Spin-polarized electrons in a Landau level at ν = 2/3 with V₁ and V₃ repulsion: bounds in the thermodynamic limit

Spin-polarized electrons are restricted to a Landau level of the infinite plane, at filling ν = 2/3. Pairs of relative angular momentum m have the energies V₁ = 1 and V₃ = 1, and the others none. The magnetic length is 1. Bound e, the least energy per particle of a translation-invariant state.

Bounds are rounded outwards (lower ones down, upper ones up). Gaps come from the printed numbers.

Uniform Hartree–Fock has e₀ = 2ν Σ V_m = 8/3. Fourier components b_G of the local filling add Σ b_G² U(G)/(2ν), where U = 4 Σ V_m L_m(G²) exp(−G²/2) = (8 − 16 G² + 6 G⁴ − (2/3) G⁶) exp(−G²/2). These periodic states (the crystals are triangular), averaged over translations, bound e from above. Each shows its first shells with |b_G| > 0.002, with U at the unrounded G, and r collects the other shells and the rounding.
Stripes of wave number 1.3, G ≈ 1.30, 2.60, 5.20: e₀ + (3/4)·[2·0.276²·(−2.200) + 2·0.138²·(−1.087) + 2·0.069²·(−0.012) + r] ≤ 2.385, with r ≈ 0.0009.
Hole crystal, G ≈ 1.56, 2.69, 3.11: e₀ + (3/4)·[6·0.182²·(−1.502) + 6·0.055²·(−1.245) + 6·0.029²·(−1.498) + r] ≤ 2.421, with r ≈ 3×10⁻⁵.
Two-hole bubbles, G ≈ 1.10, 1.90, 2.20: e₀ + (3/4)·[6·0.172²·(−2.050) + 6·0.013²·(−0.474) + 6·0.021²·(−0.397) + r] ≤ 2.354, with r ≈ −0.052.
Three-hole bubbles, G ≈ 0.90, 1.56, 1.80: e₀ + (3/4)·[6·0.170²·(−0.901) + 6·0.006²·(−1.502) + 6·0.027²·(−0.710) + r] ≤ 2.528, with r ≈ −0.0265.

The pair projector on m has the Fourier transform 4π L_m(q²) exp(−q²/2), with Laguerre's L_m. A positive-definite interaction costs at least its Hartree energy less its self-energy, which for that projector is ν − (−1)^m per particle. Pairs with even m don't occur, so their energies can be changed freely, and the others can be lowered. So use any pair energies w_m with w_m ≤ V_m for odd m and P(x) = Σ w_m L_m(x) ≥ 0 for x = q² ≥ 0. As hole pairs can't be negative, the number of pairs per particle at each odd m is also at least 2(2ν − 1)/ν = 1. Then e ≥ 2 − (1/3) Σ_even w_m + (2/3) Σ_odd w_m.
With w₀, …, w₁₂ = 1.661, 1, 0.6336, 0.3384, 0.2541, 0, 0.0781, 0, −0.0302, −0.0038, 0.0079, 0, 0.0001, Σ w_m L_m(x) = 3.9392 − 4.5718 x + 3.7246 x²/2! − 1.8764 x³/3! + 0.5413 x⁴/4! − 0.3686 x⁵/5! + 0.6647 x⁶/6! − 0.6488 x⁷/7! + 0.3406 x⁸/8! − 0.0972 x⁹/9! + 0.0145 x¹⁰/10! − 0.0012 x¹¹/11! + 0.0001 x¹²/12!. An exact root count shows P ≥ 0, with local minima of 0.00021 at q ≈ 1.55, 0.0016 at q ≈ 2.70, 0.0035 at q ≈ 3.24 and 272 at q ≈ 5.69. So e ≥ 2 + (−1/3)·2.6046 + (2/3)·1.3346 ≥ 2.021.

The table gives the best such bound, with w_m to six places, as more m are used. It also describes the dual optimum (uncertified): the rings where P = 0, which carry all its structure factor, and its pairs per particle in each channel, which would be 4/3 without correlations.
m ≤ | e ≥ | gap | first rings, q | pairs, m = 1, 3, … | time
0 | 2.000 | 113% | – | – | 8 ms
2 | 2.000 | 113% | – | – | 0.1 s
4 | 2.000 | 113% | – | – | 0.4 s
6 | 2.000 | 113% | – | – | 0.4 s
8 | 2.000 | 113% | – | – | 0.6 s
12 | 2.021 | 106% | 1.55, 2.70, 3.24 | 1.02, 1.00, 2.37, 1.16 | 0.5 s
20 | 2.031 | 103% | 1.53, 2.31, 2.90 | 1.03, 1.00, 2.27, 1.31 | 0.4 s
32 | 2.033 | 103% | 1.52, 1.91, 2.71 | 1.03, 1.00, 2.26, 1.31 | 0.7 s
So 2.033 ≤ e ≤ 2.354, with the lower bound from the row m ≤ 32, whose own certificate isn't printed. Gaps are shares of e₀ − 2.354 ≈ 0.313, and include the trial state's error.

Other fillings, with m ≤ 20:
ν | e ≥ | e ≤ | best state tried
1/6 | 0.000 | 0 | Laughlin 1/5 with quasiholes
1/4 | 0.000 | 0.301 | electron crystal
1/3 | 0.062 | 0.708 | two-electron bubbles
2/5 | 0.320 | 1.001 | two-electron bubbles
1/2 | 0.746 | 1.526 | stripes of wave number 1.2